A moment bootstrap for the attractive Hubbard model on the triangular lattice at n = 1/2

Spin-½ electrons move on an infinite two-dimensional lattice. The bond vectors, in the lattice basis, are (1,0), (0,1), (1,1). Each site has six bonds.

  H = −Σ_bonds t T_ij + Σ_sites U d_i,

with T_ij = Σ_σ (c†_iσ c_jσ + h.c.), n_i = n_i↑ + n_i↓ and d_i = n_i↑ n_i↓. Here t = 1 and U = −2. There are n = 1/2 electrons per site, and e is the ground-state energy per site. Which families of operators raise the lower bound on e most?

Bounds on e are rounded outwards (lower ones down, upper ones up). Gaps and percentages come from the rounded bounds.

For any operators O_a, the matrix ⟨O_a† O_b⟩ is positive semidefinite. The expectation values (moments) of a ground state averaged over the symmetries of H obey this. So the least energy of all symmetric moments that do, and that have the given density, is a lower bound, which a sum of squares certifies. Sites are named by position, so 10 is the site at (1,0). The equation of motion
  [c↑(11), H] = −[c↑(00) + c↑(01) + c↑(10) + c↑(12) + c↑(21) + c↑(22)] − 2 n↓(11) c↑(11)
suggests which O to try.

Positive density matrices on single bonds, kept throughout, give e ≥ −3.2604. At that optimum the amplitudes g = ⟨c†_i↑ c_j↑⟩ around a site have Σg² = 6 × 0.249² ≈ 0.372, above Pauli's limit ⟨n↑⟩(1 − ⟨n↑⟩) = 0.250 × 0.750 ≈ 0.188. Operators are taken from windows: those of radius 0 to 2, counted in bonds, around the sites 00 01 hold 2, 10 and 24 sites. Taking as O every c_i and c†_i in the largest window gives −2.3724. That optimum has Σg² = 6 × 0.1609² ≈ 0.155. The site is empty, spin up, spin down or doubly occupied with probabilities 0.7207, 0.0293, 0.0293 and 0.2207, for which Cauchy–Schwarz allows 0.0293(√0.7207 + √0.2207)² ≈ 0.051, so no state has these moments. Adding b_iσ = (2n_i,−σ − 1)c_iσ gives −2.0842. With windows of radius 0, 1 and 2 this bound is −3.2604, −2.1923 and −2.0842.

Upper bounds come from trial states. Uncorrelated sites, filled at random so as to minimize just the on-site terms, have energy −0.5. A Hartree–Fock state with no appreciable local spins and about equal densities on all sites gives e ≤ −1.9552. Separate strips holding 5/6 of the bonds, in matrix-product states of bond dimension 50, give e ≤ −1.7779. A gap is the distance from a lower bound to −1.9552, relative to the energy −0.5 + 1.9552 = 1.4552 gained over the uncorrelated sites.

Each round now tries every remaining family and keeps the best. One-site operators fill the window of radius 2, and the others that of radius 1, which has 19 bonds. Here a pair i, j is a bond; a triple i, j, k is any three connected sites; l is two bonds from i; ñ_i = n_i − 1; S is the spin. Adjoints and all spin components are included. The 4-site ρ is the density matrix of the sites 00 01 10 11. Each entry is the rise of the rounded lower bound, in percent of the distance 0.1290 from −2.0842 to the upper bound, and 0 stands for anything under 0.05.
family | new moments at first | round 1 | round 2 | round 3 | round 4 | round 5
{n_i, n_i², S_i, c†_i c_j} | 139 | 0 | 0 | 0.1 | 0.1 | 0.1
{c_i c_i, c_i c_j} | 55 | 0 | 0 | 0 | 0 | 0
ñ_i c_j | 105 | 2.6 | 0.3 | 0.5 | 0.4 | kept
S_i c_j | 142 | 2.9 | kept | kept | kept | kept
c†_i c_j c_j | 106 | 0.5 | 0.2 | 0.4 | 0.2 | 0.3
S_i S_j | 40 | 0 | 0 | 0 | 0 | 0
ñ_i ñ_j | 17 | 0 | 0 | 0 | 0 | 0
S_i b_j | 142 | 0.4 | 0.2 | 0.9 | kept | kept
c_i c_j c_k | 443 | 0 | 0 | 0 | 0 | 0
c†_i c_l | 86 | 0 | 0 | 0 | 0 | 0
S_i c_l | 210 | 0.9 | 0.4 | kept | kept | kept
S_i S_l | 58 | 0 | 0 | 0 | 0 | 0
4-site ρ | 261 | 0.2 | 0 | 0.1 | 0.2 | 0.1
Once S_i c_l is in, the gain from S_i b_j grows from 0.2% to 0.9%. Most of what ñ_i c_j offered in round 1 is also supplied by S_i c_j.

In the ladder each row adds to those above it. The last columns are some uncertified means at one optimum. Sums and limits use their unrounded values.
added | moments | largest matrix | seconds for this solve alone | lower bound | gap | d_i | T_ij | S_i·S_j | Σg² | its Cauchy–Schwarz limit
bonds only | 10 | 4 | <0.1 | −3.2604 | 90% | 0.135 | 0.997 | −0.172 | 0.372 | 0.156
c_i | 20 | 24 | <0.1 | −2.3724 | 29% | 0.221 | 0.644 | −0.044 | 0.155 | 0.051
b_i | 40 | 48 | <0.1 | −2.0842 | 8.9% | 0.091 | 0.634 | −0.059 | 0.151 | 0.182
S_i c_j | 182 | 86 | 0.4 | −2.0805 | 8.6% | 0.088 | 0.635 | −0.033 | 0.151 | 0.183
S_i c_l | 465 | 124 | 2 | −2.0800 | 8.6% | 0.088 | 0.635 | −0.034 | 0.151 | 0.183
S_i b_j | 860 | 162 | 5 | −2.0788 | 8.5% | 0.086 | 0.635 | −0.033 | 0.151 | 0.184
ñ_i c_j | 1162 | 200 | 9 | −2.0783 | 8.5% | 0.086 | 0.636 | −0.033 | 0.152 | 0.184
c†_i c_j c_j | 1520 | 238 | 16 | −2.0779 | 8.4% | 0.085 | 0.636 | −0.033 | 0.152 | 0.184
A spin with six neighbours has Σ_j S_i·S_j ≥ −2. In the row 'c_i', a site holds a spin with probability 0.059, which allows −0.118, yet the sum is −0.264. The later rows respect this to 0.01.

From the bound −2.0779 after round 5, leaving out c_i costs 0.1491; b_i costs 0.0489; S_i c_l costs 0.0016; S_i c_j costs 0.0007; ñ_i c_j costs 0.0006; S_i b_j costs 0.0006; c†_i c_j c_j costs 0.0004.

The gap 0.1227 of the best bound splits among the terms of H by the difference of their uncertified means:
term | coefficient per site | mean in the bound | in the best trial state | part of the gap
d_i | −2 | 0.08521 | 0.06250 | 0.0454
T_ij | −3 | 0.63582 | 0.61010 | 0.0772
These approximate parts add up to 0.1226.

Result: −2.0779 ≤ e ≤ −1.9552, a gap of 8.4%.